Casimir inequalities for the spin-1 Heisenberg chain of corner-sharing triangular bipyramids

Each cell n ∈ ℤ has spins aₙ, bₙ, cₙ and dₙ of length 1 (ħ = 1), and

H = Σₙ [aₙ·bₙ + aₙ·cₙ + aₙ·dₙ + bₙ·aₙ₊₁ + cₙ·aₙ₊₁ + dₙ·aₙ₊₁ + bₙ·cₙ + bₙ·dₙ + cₙ·dₙ].

Bound the ground-state energy per cell, e, in exact rationals by adding angular momenta.

Bounds and percentage ranges are rounded outwards (lower ends down, upper ends up). The gap and percentages come from the printed bounds.

Averaged over n, let x = ⟨aₙ·bₙ + aₙ·cₙ + aₙ·dₙ + bₙ·aₙ₊₁ + cₙ·aₙ₊₁ + dₙ·aₙ₊₁⟩/6 and y = ⟨bₙ·cₙ + bₙ·dₙ + cₙ·dₙ⟩/3, so that e = 6x + 3y. A block here is two groups of spins, with one coupling inside each and one between them. The pairs in a group of total length A add up to [A(A + 1) − Σs(s + 1)]/2, and groups of lengths A ≥ B have a scalar product in [−B(A + 1), AB]. A block's lowest level, averaged over its images under the lattice's symmetries, is a linear inequality on the means, and a linear program combines these.

Single bonds give x ≥ −2 and y ≥ −2, so e ≥ −12 − 6 = −18.

Blocks of three spins:
- (a₁ + b₁ + c₁)² ≥ 0 puts its three pairs' sum at or above (0 − 3×2)/2, so 2x + y ≥ −3 (the last optimum had −6).
Then e = 3(2x + y) ≥ −9. An optimal point is x = −1, y = −1.

Blocks of four spins:
- With b₁ + c₁ + d₁ of length 0, 1, 2 or 3, 2 a₁·(b₁ + c₁ + d₁) + b₁·c₁ + b₁·d₁ + c₁·d₁ is at least 0 − 3 = −3, −4 − 2 = −6, −6 + 0 = −6 or −8 + 3 = −5, so 2x + y ≥ −2 (was −3).
Then e = 3(2x + y) ≥ −6. An optimal point is x = −1, y = 0. Such blocks of five or six gain nothing in x and y alone.

Bring in the uncoupled p = ⟨bₙ·cₙ₊₁ + bₙ·dₙ₊₁ + cₙ·bₙ₊₁ + cₙ·dₙ₊₁ + dₙ·bₙ₊₁ + dₙ·cₙ₊₁⟩/6 and q = ⟨bₙ·bₙ₊₁ + cₙ·cₙ₊₁ + dₙ·dₙ₊₁⟩/3, which must cancel in the end:
- With b₁ + c₁ + d₁ of length 0, 1, 2 or 3, 2 (a₁ + a₂)·(b₁ + c₁ + d₁) + 3 (b₁·c₁ + b₁·d₁ + c₁·d₁) is at least 0 − 9 = −9, −6 − 6 = −12, −12 + 0 = −12 or −16 + 9 = −7, so 4x + 3y ≥ −4.
- With b₁ + c₁ + d₁ + b₂ + c₂ of length 0, 1, 2, 3, 4 or 5, 4 a₂·(b₁ + c₁ + d₁ + b₂ + c₂) + b₁·c₁ + b₁·d₁ + b₁·b₂ + b₁·c₂ + c₁·d₁ + c₁·b₂ + c₁·c₂ + d₁·b₂ + d₁·c₂ + b₂·c₂ is at least −5, −12, −14, −15, −15 or −14, so 10x + 2y + 2p + q ≥ −15/2.
- Of the 16 choices of length for b₁ + c₁ + d₁ and b₂ + c₂ + d₂, −2 (b₁ + c₁ + d₁)·(b₂ + c₂ + d₂) + b₁·c₁ + b₁·d₁ + c₁·d₁ + 2 (b₂·c₂ + b₂·d₂ + c₂·d₂) is least at (0, 0), (3, 2) and (3, 3), the first giving 0 − 3 − 6 = −9, so 3y − 4p − 2q ≥ −3.
Then e = (9/16)(4x + 3y) + (3/8)(10x + 2y + 2p + q) + (3/16)(3y − 4p − 2q) ≥ −9/4 − 45/16 − 9/16 = −45/8 = −5.625. An optimal point is x = −13/16, y = −1/4, p = 1/16, q = 1.

All two-group blocks of up to six among seven consecutive spins (ordered a₁, b₁, c₁, d₁, a₂, …), with 7 unknowns, stay at −45/8. The uncoupled p and q were picked with hindsight, by trying subsets of the means in this program's certificate.

From above, take products of blocks in which two groups at full length are coupled to their least total spin. The projection theorem gives the moments, and a bond between blocks has their product. Periods of 1 and 2 cells were searched.
- Single spins, repeated every cell: point a₁, d₁ up and b₁, c₁ down. Then x = (−4×1 + 2×1)/6 = −1/3 and y = (1 − 2×1)/3 = −1/3, so e ≤ −3.
- Pairs, repeated every cell: couple c₁ with d₁ to a singlet, so that ⟨c₁·d₁⟩ = −2; point a₁ up and b₁ down. Then x = (−2×1 + 4×0)/6 = −1/3 and y = (2×0 − 2)/3 = −2/3, so e ≤ −4.
- Up to four spins, repeated every two cells: couple b₁ with c₁ to a singlet, so that ⟨b₁·c₁⟩ = −2; likewise c₂ with d₂; couple d₁ + b₂ (spin 2) with a₂ to total spin 1, pointing down, so that, for example, ⟨d₁·a₂⟩ = −3/2, ⟨dᶻ₁⟩ = −3/4 and ⟨aᶻ₂⟩ = 1/2; point a₁ up. Then x = (8×0 − 2×3/2 − 2×3/4)/12 = −3/8 and y = (−2×2 + 4×0)/6 = −2/3, so e ≤ −17/4 = −4.25.

Numerically, locally translation-invariant density matrices on 7 spins certify e ≥ −5.00001 (0.3 s for the best cluster tried), and a matrix-product state of bond dimension 32 certifies e ≤ −4.893 (1 s). The gap between the rational bounds −45/8 and −17/4 is 1.38, about 28% of |e| ≈ 4.893. By the numerical bounds, the rational lower bound's own error is 45 to 54% of that gap.

The matrix-product state has x = −0.8156, y = 0.0000, p = 0.3819 and q = 0.4583 (uncertified). Its excess over −45/8 is the sum of each inequality's slack times its multiplier:

inequality | slack | multiplier | product
4x + 3y ≥ −4 | 0.7376 | 9/16 | 0.4149
10x + 2y + 2p + q ≥ −15/2 | 0.5661 | 3/8 | 0.2123
3y − 4p − 2q ≥ −3 | 0.5558 | 3/16 | 0.1042

These products, from the rounded means, add up to 0.7314.

With coupling J on the y bonds, e = 6x + 3Jy. Keep to coupled pairs. Other blocks then matter too:
- a₂·(b₁ + c₁ + d₁ + b₂ + c₂) ≥ −1×(5 + 1), so x ≥ −6/5.
- With b₁ + c₁ + d₁ of length 0, 1, 2 or 3, 3 a₁·(b₁ + c₁ + d₁) + b₁·c₁ + b₁·d₁ + c₁·d₁ is at least 0 − 3 = −3, −6 − 2 = −8, −9 + 0 = −9 or −12 + 3 = −9, so 3x + y ≥ −3.
- With b₁ + c₁ + d₁ of length 0, 1, 2 or 3, (a₁ + a₂)·(b₁ + c₁ + d₁) + 3 (b₁·c₁ + b₁·d₁ + c₁·d₁) is at least 0 − 9 = −9, −3 − 6 = −9, −6 + 0 = −6 or −8 + 9 = 1, so 2x + 3y ≥ −3.
- (b₁ + c₁ + d₁)² ≥ 0 puts its three pairs' sum at or above (0 − 3×2)/2, so y ≥ −1.

J | optimal x, y | e ≥
0 to 2/3 | −6/5, 3/5 | −36/5 + (9/5)J
2/3 to 3/2 | −1, 0 | −6
3/2 to 3 | −1/2, −2/3 | −3 − 2J
3 to 4 | 0, −1 | −3J